Sums of squares for the O'Brien–Fendley chain

Each site n ∈ ℤ has a spin ½, with Pauli matrices Xₙ, Yₙ, Zₙ, and

H = Σₙ [−XₙXₙ₊₁ − Zₙ + 0.75 (ZₙXₙ₊₁Xₙ₊₂ + XₙXₙ₊₁Zₙ₊₂)].

Bound the ground-state energy per site, e, by writing H as a constant plus squares.

Bounds are rounded outwards (lower ones down, upper ones up), but values after ≈ are rounded to the nearest. Gaps come from the printed numbers.

Term by term, e ≥ −3.5. Anticommuting terms do better, with a term shared among its translates where that helps: (−X₁X₂ + 0.75Z₁X₂X₃ − Z₂)² = 2.5625 and (0.25X₁X₂Z₃ + 0.25X₂X₃Z₄ + 0.25X₃X₄Z₅)² = 0.1875, so e ≥ −√2.5625 − √0.1875 ≥ −2.034.

A square A†A has a nonnegative mean, and a Pauli string's lies in [−1, 1]. Write ≃ for equality once summed over translates.
A = 11 − 8Z₃ − 8X₁X₂ + 3Z₁X₂X₃ + 3Z₂X₃X₄ has A†A = 267 − 176Z₃ − 176X₁X₂ + 128X₁X₂Z₃ + 66Z₁X₂X₃ + 66Z₂X₃X₄ ≃ 267 − 176Z₁ − 176X₁X₂ + 128X₁X₂Z₃ + 132Z₁X₂X₃.
The summand of H is then ≃ (1/176) A†A − 267/176 + (1/44) X₁X₂Z₃, so e ≥ −267/176 − 1/44 = −271/176 ≈ −1.5398.

A better choice:
B = 1 − Z₃ − X₁X₂ + X₁X₂Z₃ has B†B = 4 − 4Z₃ − 4X₁X₂ + 4X₁X₂Z₃ ≃ 4 − 4Z₁ − 4X₁X₂ + 4X₁X₂Z₃.
C = 6 − 2Z₃ − 2X₂X₃ + 3Z₁X₂X₃ + 3Z₂X₃X₄ + 3Z₃X₄X₅ has C†C = 71 − 12Z₁ − 24Z₃ − 24X₂X₃ − 12X₄X₅ + 36Z₁X₂X₃ + 36Z₂X₃X₄ + 36Z₃X₄X₅ ≃ 71 − 36Z₁ − 36X₁X₂ + 108Z₁X₂X₃.
The summand of H is then ≃ (3/16) B†B + (1/144) C†C − 179/144, so e ≥ −179/144 ≈ −1.2431.

Matrix-product states of bond dimension χ give e ≤ −1.075 (χ = 2) and −1.082 (χ = 4 to 32). From its unrounded means, the best has ⟨B†B⟩ = 0.222 and ⟨C†C⟩ = 17.1. With their weights these contribute 0.042 + 0.119 = 0.161, which up to rounding is its excess over −179/144. The best product state found has −1.0489, which puts the correlation energy at about 0.0331. Gaps to −1.082 below are fractions of that.

A semidefinite program finds the best squares built from all strings, of limited length, in a window of sites, with leftover terms of H bounded by their size:

most factors | most sites spanned | window | strings | e ≥ | gap | time
1 | 1 | 4 | 13 | −2.832 | 53× | 0.02 s
1 | 1 | 12 | 37 | −2.811 | 52× | 0.02 s
2 | 2 | 4 | 40 | −1.337 | 770% | 0.02 s
2 | 2 | 10 | 112 | −1.335 | 764% | 0.1 s
2 | 3 | 6 | 100 | −1.170 | 266% | 0.09 s
3 | 3 | 4 | 112 | −1.289 | 625% | 0.07 s
3 | 3 | 6 | 208 | −1.126 | 133% | 0.6 s
2 | 3 | 10 | 184 | −1.157 | 227% | 0.5 s
3 | 3 | 8 | 304 | −1.108 | 79% | 4 s
3 | 4 | 6 | 397 | −1.125 | 130% | 2 s

So −1.108 ≤ e ≤ −1.082. The lower bound comes from the row (3, 3, 8), by a separate certificate that is not printed.

uncertified mean | best row's optimum | trial state
XₙXₙ₊₁ | 0.333 | 0.875
Zₙ | 0.277 | −0.206
ZₙXₙ₊₁Xₙ₊₂ | −0.332 | −0.276
XₙXₙ₊₁Zₙ₊₂ | −0.332 | −0.276